Casimir bounds for Ni₆Fe₄ as a 10-site fragment of the honeycomb lattice

Sites 1, 2, 4, 5, 7, 8 are Ni²⁺ (s = 1); sites 3, 6, 9, 10 are Fe³⁺ (s = 5/2). H = Σ J Sᵢ·Sⱼ over 10 bonds (model values, cm⁻¹):
J = 40 on 3–4, 3–6, 6–9, 7–10, 9–10
J = 20 on 1–3
J = −4 on 2–4, 4–7, 5–8, 7–8
Bound E₀, the lowest of its 944,784 energies, by splitting H into solvable pieces.

Bounds are rounded outwards (lower ones down, upper ones up). Gaps, the slack and its shares come from the printed numbers.

If H is a sum of pieces, E₀ is at least the sum of their lowest eigenvalues. S(A) sums the spins on the sites A, so S(A)² = Σ s(s+1) + 2Σ Sᵢ·Sⱼ. Two such spins of sizes a and b, coupled to c (written a ⊗ b → c), have S(A)·S(B) = [c(c+1) − a(a+1) − b(b+1)]/2.

Minimizing each bond, E₀ ≥ −20×1×(5/2 + 1) − 4×4×1×1 − 2×40×1×(5/2 + 1) − 3×40×(5/2)×(5/2 + 1) = −1416. That would need S₆·S(3,9) = −2×8.75 = −17.5, below its minimum −15.

A star is a site with some of its neighbours. A linear program shares the couplings among stars:
  20 S₃·S(1,4,6) ≥ −20×(5/2)×(9/2 + 1) = −275
  20 S₃·S(4,6) ≥ −20×(5/2)×(7/2 + 1) = −225
  40 S₉·S(6,10) ≥ −40×(5/2)×(5 + 1) = −600
  −4 S₂·S₄ ≥ −4×1×1 = −4
  −4 S₄·S₇ ≥ −4×1×1 = −4
  −4 S₅·S₈ ≥ −4×1×1 = −4
  −4 S₇·S₈ ≥ −4×1×1 = −4
  40 S₇·S₁₀ ≥ −40×1×(5/2 + 1) = −140
Pairs in several pieces get their full J: 2×20 = 40 on 3–4, 3–6. So E₀ ≥ −275 − 225 − 600 − 4 − 4 − 4 − 4 − 140 = −1256.

Any state's mean energy bounds E₀ from above. A collinear state with 3, 5, 7, 8, 9 down frustrates 4–7 and gives −3×250 − 2×100 − 50 − 3×4 + 4 = −1008. In a coupled state Sᵢ acts as gᵢS(A) (projection theorem), with g = 1 at first. Joining A to B adds the energy K times the product S(A)·S(B), where K = Σ J gᵢgⱼ over the bonds between them:
  Align S(1,4,6) to 9/2: g = 2/9 for s = 1 and 5/9 for s = 5/2.
  Align S(5,8) to 2: g = 1/2, inner bonds −4×1 = −4.
  Align S(7,9) to 7/2: g = 2/7 for s = 1 and 5/7 for s = 5/2.
  S(1,4,6) with S₃, 9/2 ⊗ 5/2 → 2: product (6 − 24.75 − 8.75)/2 = −13.75, K = 20×(2/9) + 40×(2/9) + 40×(5/9) = 320/9, energy −4400/9; g scales by (24.75 − 13.75)/6 = 11/6 and −5/6.
  S(1,3,4,6) with S₁₀, 2 ⊗ 5/2 → 9/2: product (24.75 − 6 − 8.75)/2 = 5, K = 0, energy 0; g scales by (6 + 5)/24.75 = 4/9 and 5/9.
  S(1,3,4,6,10) with S(7,9), 9/2 ⊗ 7/2 → 1: product (2 − 24.75 − 15.75)/2 = −19.25, K = −4×(44/243)×(2/7) + 40×(110/243)×(5/7) + 40×(2/7)×(5/9) + 40×(5/9)×(5/7) = 19816/567, energy −54494/81; g scales by (24.75 − 19.25)/2 = 11/4 and −7/4.
  S(1,3,4,6,7,9,10) with S(5,8), 1 ⊗ 2 → 1: product (2 − 2 − 6)/2 = −3, K = −4×(−1/2)×(1/2) = 1, energy −3; g scales by (2 − 3)/2 = −1/2 and 3/2.
  S(1,3…10) with S₂, 1 ⊗ 1 → 0: product (0 − 2 − 2)/2 = −2, K = −4×(−121/486) = 242/243, energy −484/243.
So E₀ ≤ −4 − 4400/9 − 54494/81 − 3 − 484/243 < −1170.6, with S = 0.

method | certified E₀ | relative gap to −1202.6
10 bonds | ≥ −1416.0 | 18%
+ 16 stars | ≥ −1256.0 | 4.4%
+ mixtures of S(A)², S(B)², S(A)·S(B) (3 s) | ≥ −1248.1 | 3.8%
SDP, ⟨O†O⟩ ≥ 0 for O linear in the spins (45 moments, <0.1 s) | ≥ −1484.4 | 23%
SDP, O quadratic (1080 moments, 0.9 s) | ≥ −1204.9 | 0.19%
collinear | ≤ −1008.0 | 16%
coupled | ≤ −1170.6 | 2.7%
matrix-product state (80 multiplets kept, S = 0, 1 s) | ≤ −1202.6 | 0

Uncertified ⟨Sᵢ·Sⱼ⟩ in the matrix-product state (coupled state in brackets): −2.86 (−3.06) on 1–3, 0.66 (0.50) on 2–4, −3.24 (−3.06) on 3–4, −7.31 (−7.64) on 3–6, −0.75 (−1.00) on 4–7, 0.99 (1.00) on 5–8, −7.12 (−6.22) on 6–9, 0.73 (0.75) on 7–8, −3.37 (−3.06) on 7–10, −7.44 (−7.64) on 9–10. The last split's slack, −1202.6 + 1256 = 53.4, divides among its pieces by how far their means in that state (from unrounded correlations) exceed their minima:
piece | mean | minimum | share
40 S₉·S(6,10) | −582.4 | −600 | 33%
20 S₃·S(4,6) | −211 | −225 | 26%
−4 S₄·S₇ | 3.0 | −4 | 13%
20 S₃·S(1,4,6) | −268.1 | −275 | 13%
40 S₇·S₁₀ | −134.6 | −140 | 10%
−4 S₂·S₄ | −2.7 | −4 | 2%
−4 S₇·S₈ | −2.9 | −4 | 2%
−4 S₅·S₈ | −3.97 | −4 | <0.5%
Rounding makes the shares total 99%.